NH₄¹⁰⁺ as an even chain of five: a lower bound from the local energy of a combination of Slater functions

An electron moves around these fixed nuclei, with positions (x, y, z) in bohr:
  1: charge 7 at (0, 0, −0.014)
  2: charge 1 at (0, 0, 0.486)
  3: charge 1 at (0, 0, 0.986)
  4: charge 1 at (0, 0, 1.486)
  5: charge 1 at (0, 0, 1.986)
E is the ground-state energy. In atomic units, without the constant repulsion between the nuclei, H = −∇²/2 + V, where V is the sum over the nuclei of −(charge)/(distance from the nucleus). Write Δ for ∇².
A variational calculation with many Gaussians gives E ≈ −28.692 (computed). The task is to prove a lower bound without a basis set.

Terms that are alike share a coefficient, and are written as sums:
  Σ is over all the nuclei
  Σ_A is over nucleus 1
  Σ_B is over nucleus 2
  Σ_K is over the pair (1, 2), 0.50 apart
  Σ_L is over the pair (2, 3), 0.50 apart
  Σ_M is over the pair (3, 4), 0.50 apart
Inside a sum, a is the electron's distance from the first nucleus and b from the second. So |∇a| = 1 and Δa = 2/a, and c = ∇a·∇b is the cosine of the angle between the directions to the two nuclei. Also r² = x² + y² + z².

For a positive function P, which may have cusps but no kink across a surface, the local energy of φ = P is
  W = Hφ/φ = V − ΔP/(2P).
For any state ψ, integration by parts gives ⟨ψ|H − W|ψ⟩ = ∫|∇ψ − ψ∇φ/φ|²/2 ≥ 0, so E ≥ inf W (Barta's inequality). If P is a linear combination of fixed functions, W ≥ a given bound is one linear constraint on the coefficients for each point, so the best bound comes from linear programs, and needs no integrals. Only a few constraints are active. Adding a multiple of f to P changes W at the rate ((V − W)f − Δf/2)/P. The sum of these rates, weighted by the active constraints' Lagrange multipliers, is the rate at which the best bound starts to change, so it gives the coefficient's sign. The exception is an f that outgrows P far away, as a negative coefficient would then make P negative. Limits are for ε → 0⁺. Where W diverges, the constraint is that its leading coefficient is not negative, and the rates are those of that coefficient. The rates use the printed coefficients. Multipliers and optimized values are only computed. The multipliers add up to 1, apart from those where W diverges, and negligible ones are left out. “Proved” means that P > 0 and W ≥ the bound were verified for all configurations by interval arithmetic on boxes, with 1/r as a coordinate far away, and with each pole bounded through its coefficient. Proved bounds are rounded down, and the gaps and their percentages come from the bounds and E as printed.

Far away, W tends to −k²/2 if P falls off as exp(−kr), so the bound can only approach E if k ≤ √(−2E) ≈ 7.58. Start with equal orbitals on all the nuclei, P = Σ(exp(−6.9a)). At a nucleus, W has a pole with coefficient 6.9/P minus the charge. For one nucleus of each kind:
  nucleus 1: P ≈ 1.033, coefficient −0.320
  nucleus 2: P ≈ 1.065, coefficient 5.479
  nucleus 3: P ≈ 1.066, coefficient 5.473
  nucleus 4: P ≈ 1.065, coefficient 5.479
  nucleus 5: P ≈ 1.033, coefficient 5.680
A negative pole leaves W unbounded below, so this gives no bound.

Each new term comes from a scan of simple ones, with exponents and constants sized from the variational calculation. Every candidate in turn is added, with all the coefficients roughly optimized, and is set aside if that fails or makes them very large. One of the rest is picked by how close its bound comes to the computed E, with a penalty for a long formula. The other candidates shown are sampled afterwards, favouring those that gain, but leaving out any that beat it or nearly tie. Pairs of the candidates shown are tried too, though some may be skipped. A pair is kept only if it looks clearly better than those tried that include the term picked and have no tiny coefficient. The search also tries dropping a term that it added earlier. These tries are reported only when they are adopted.

Round 1. About 160 candidates are tried for a term βf, including these:
  f = Σ_K(exp(−6.9b)/(0.2 + a)), Δf = Σ_K((−13.8/(b(0.2 + a)) + 47.61/(0.2 + a) − 2/(a(0.2 + a)²) + 13.8c/(0.2 + a)² + 2/(0.2 + a)³) exp(−6.9b)).
  f = Σ_K(ab exp(−5a − 5b)), Δf = Σ_K((2a/b + 2b/a − 10a(2 + c) − 10b(2 + c) + 2c + 50ab(1 + c)) exp(−5a − 5b)).
  f = Σ_A(exp(−20a)), Δf = Σ_A((400 − 40/a) exp(−20a)).
  f = Σ_K(exp(−10a − 10b)), Δf = Σ_K((−20/a − 20/b + 200 + 200c) exp(−10a − 10b)).
  f = Σ_M((a − b)² exp(−3.45a − 3.45b)), Δf = Σ_M((4(a − b)/a − 6.9(a − b)²/a − 4(a − b)/b − 6.9(a − b)²/b + 4(1 − c) + 23.805(1 + c)(a − b)²) exp(−3.45a − 3.45b)).
  f = Σ_A(exp(−10a)), Δf = Σ_A((100 − 20/a) exp(−10a)).
With all the coefficients optimized again:
  f | best β | bound
  Σ_K(exp(−6.9b)/(0.2 + a)) | no bound
  Σ_K(ab exp(−5a − 5b)) | −8.0 | −36
  Σ_A(exp(−20a)) | 0.045 | −36
  Σ_K(exp(−10a − 10b)) | 21 | −43
  Σ_M((a − b)² exp(−3.45a − 3.45b)) | no bound
  Σ_A(exp(−10a)) | 0.11 | −35
Keep Σ_A(exp(−10a)), so that P = Σ(exp(−6.9a)) + β Σ_A(exp(−10a)).
With β = 0.2, E ≥ −35.4 is proved, which leaves a gap of 6.7 to the computed E.
At the optimum, the active constraints are:
  (1) (0, 0, 0.14), 0.15 from nucleus 1: multiplier 1
  (2) (ε, 0, −0.014), on nucleus 1: the coefficient of 1/ε in W, multiplier 0.025

Round 2. About 160 candidates are tried for a term γf, including these:
  f = Σ_K((a + b)² exp(−3.45a − 3.45b)), Δf = Σ_K((4(a + b)/a − 6.9(a + b)²/a + 4(a + b)/b − 6.9(a + b)²/b + 4(1 + c) − 27.6(1 + c)(a + b) + 23.805(1 + c)(a + b)²) exp(−3.45a − 3.45b)). It outgrows P far away, so γ ≥ 0.
  f = Σ_L(exp(−10a − 10b)), Δf = Σ_L((−20/a − 20/b + 200 + 200c) exp(−10a − 10b)).
  f = Σ_L(exp(−5a − 5b)), Δf = Σ_L((−10/a − 10/b + 50 + 50c) exp(−5a − 5b)).
  f = Σ_K(exp(−5.52a − 1.38b)), Δf = Σ_K((−11.04/a − 2.76/b + 1.9044(17 + 8c)) exp(−5.52a − 1.38b)).
  f = Σ_K(exp(−3.45a − 3.45b)/(a + b)), Δf = Σ_K((−6.9/(a(a + b)) − 6.9/(b(a + b)) + 23.805(1 + c)/(a + b) − 2/(a(a + b)²) − 2/(b(a + b)²) + 13.8(1 + c)/(a + b)² + 4(1 + c)/(a + b)³) exp(−3.45a − 3.45b)).
  f = Σ_K(exp(−6.9a)/(0.5 + b)), Δf = Σ_K((−13.8/(a(0.5 + b)) + 47.61/(0.5 + b) − 2/(b(0.5 + b)²) + 13.8c/(0.5 + b)² + 2/(0.5 + b)³) exp(−6.9a)).
With all the coefficients optimized again:
  f | rates at (1), (2) | weighted sum | best γ | bound
  Σ_K((a + b)² exp(−3.45a − 3.45b)) | −1.9, −0.28 | −1.9 | no gain (meaning under about 1% of what is left to gain)
  Σ_L(exp(−10a − 10b)) | −0.0024, −0.0000018 | −0.0024 | no gain
  Σ_L(exp(−5a − 5b)) | −0.24, −0.0032 | −0.24 | −1.5 | −34.9
  Σ_K(exp(−5.52a − 1.38b)) | 8.6, −0.69 | 8.6 | 0.75 | −31.2
  Σ_K(exp(−3.45a − 3.45b)/(a + b)) | 26, −0.51 | 26 | 0.24 | −32.4
  Σ_K(exp(−6.9a)/(0.5 + b)) | 13, −0.26 | 13 | 0.59 | −30.9
Keep Σ_K(exp(−6.9a)/(0.5 + b)), so that P = Σ(exp(−6.9a)) + β Σ_A(exp(−10a)) + γ Σ_K(exp(−6.9a)/(0.5 + b)).
With γ = 0.6 and β = 0.2, E ≥ −31 is proved, which leaves a gap of 2.3.
At the optimum, the active constraints are:
  (1) (0, 0, −0.12), 0.11 from nucleus 1: multiplier 0.54
  (2) (0.2, 0, 0.1), 0.23 from nucleus 1: multiplier 0.46

Round 3. So far k = 6.9. Try other values in P = Σ(exp(−ka)) + β Σ_A(exp(−10a)) + γ Σ_K(exp(−ka)/(0.5 + b)), optimizing the coefficients for each:
  k = 5.4: set aside (meaning that the optimization failed, or made a coefficient far larger)
  k = 6: set aside
  k = 6.5: −31.17
  k = 6.9: −30.88
  k = 7.1: −30.99
  k = 7.5: −32.21
So k stays at 6.9.

Round 4. About 160 candidates are tried for a term δf, including these:
  f = Σ_L(b² exp(−6.9a)), Δf = Σ_L((6 − 13.8b²/a + 47.61b² − 27.6bc) exp(−6.9a)). It outgrows P far away, so δ ≥ 0.
  f = Σ_B(exp(−6.9a)), Δf = Σ_B((47.61 − 13.8/a) exp(−6.9a)).
  f = Σ_K(ab exp(−5a − 5b)).
  f = Σ_L(exp(−6.9a)/(0.5 + b)), Δf = Σ_L((−13.8/(a(0.5 + b)) + 47.61/(0.5 + b) − 2/(b(0.5 + b)²) + 13.8c/(0.5 + b)² + 2/(0.5 + b)³) exp(−6.9a)).
  f = Σ_L(exp(−3.45a − 3.45b)/(a + b)), Δf = Σ_L((−6.9/(a(a + b)) − 6.9/(b(a + b)) + 23.805(1 + c)/(a + b) − 2/(a(a + b)²) − 2/(b(a + b)²) + 13.8(1 + c)/(a + b)² + 4(1 + c)/(a + b)³) exp(−3.45a − 3.45b)).
With all the coefficients optimized again:
  f | rates at (1), (2) | weighted sum | best δ | bound
  Σ_L(b² exp(−6.9a)) | −0.93, −0.11 | −0.55 | no gain
  Σ_B(exp(−6.9a)) | −0.95, −1.5 | −1.2 | −0.84 | −29.77
  Σ_K(ab exp(−5a − 5b)) | −0.066, 0.12 | 0.020 | no gain
  Σ_L(exp(−6.9a)/(0.5 + b)) | −0.64, −1.4 | −0.99 | −0.62 | −30.15
  Σ_L(exp(−3.45a − 3.45b)/(a + b)) | −0.12, −0.46 | −0.28 | −0.27 | −30.80
Keep Σ_B(exp(−6.9a)), so that P = Σ(exp(−6.9a)) + β Σ_A(exp(−10a)) + γ Σ_K(exp(−6.9a)/(0.5 + b)) + δ Σ_B(exp(−6.9a)).
With δ = −0.84, γ = 0.3 and β = 0.08, E ≥ −29.78 is proved, which leaves a gap of 1.1.
At the optimum, the active constraints are:
  (1) (0.28, 0, 0.24), 0.37 from nucleus 2: multiplier 0.81
  (2) (0, 0, −0.077), 0.063 from nucleus 1: multiplier 0.19

Round 5. About 160 candidates are tried for a term ηf, including these:
  f = Σ_K(exp(−6.9a)/(0.2 + b)), Δf = Σ_K((−13.8/(a(0.2 + b)) + 47.61/(0.2 + b) − 2/(b(0.2 + b)²) + 13.8c/(0.2 + b)² + 2/(0.2 + b)³) exp(−6.9a)).
  f = Σ_L((a + b)² exp(−3.45a − 3.45b)), Δf = Σ_L((4(a + b)/a − 6.9(a + b)²/a + 4(a + b)/b − 6.9(a + b)²/b + 4(1 + c) − 27.6(1 + c)(a + b) + 23.805(1 + c)(a + b)²) exp(−3.45a − 3.45b)). It outgrows P far away, so η ≥ 0.
  f = Σ_L(exp(−6.9a − 3.45b)), Δf = Σ_L((−13.8/a − 6.9/b + 11.9025(5 + 4c)) exp(−6.9a − 3.45b)).
  f = Σ_K(ab exp(−5a − 5b)).
  f = Σ_M(ab exp(−5a − 5b)), Δf = Σ_M((2a/b + 2b/a − 10a(2 + c) − 10b(2 + c) + 2c + 50ab(1 + c)) exp(−5a − 5b)).
With all the coefficients optimized again:
  f | rates at (1), (2) | weighted sum | best η | bound
  Σ_K(exp(−6.9a)/(0.2 + b)) | 0.76, −7.7 | −0.85 | −0.23 | −29.59
  Σ_L((a + b)² exp(−3.45a − 3.45b)) | 2.0, −0.97 | 1.4 | 0.37 | −29.43
  Σ_L(exp(−6.9a − 3.45b)) | −0.91, −0.074 | −0.75 | −0.27 | −29.57
  Σ_K(ab exp(−5a − 5b)) | 0.55, −0.27 | 0.39 | 1.6 | −29.21
  Σ_M(ab exp(−5a − 5b)) | −0.0045, −0.00043 | −0.0037 | −15 | −29.71
Keep Σ_K(ab exp(−5a − 5b)), so that P = Σ(exp(−6.9a)) + β Σ_A(exp(−10a)) + γ Σ_K(exp(−6.9a)/(0.5 + b)) + δ Σ_B(exp(−6.9a)) + η Σ_K(ab exp(−5a − 5b)).
With η = 1.6, δ = −0.97, γ = 0.18 and β = 0.1, E ≥ −29.23 is proved, which leaves a gap of 0.54.

In all, P = Σ(exp(−6.9a)) + 0.1 Σ_A(exp(−10a)) + 0.18 Σ_K(exp(−6.9a)/(0.5 + b)) − 0.97 Σ_B(exp(−6.9a)) + 1.6 Σ_K(ab exp(−5a − 5b))
gives E ≥ −29.23. The gap is 1.9% of the binding energy, −E.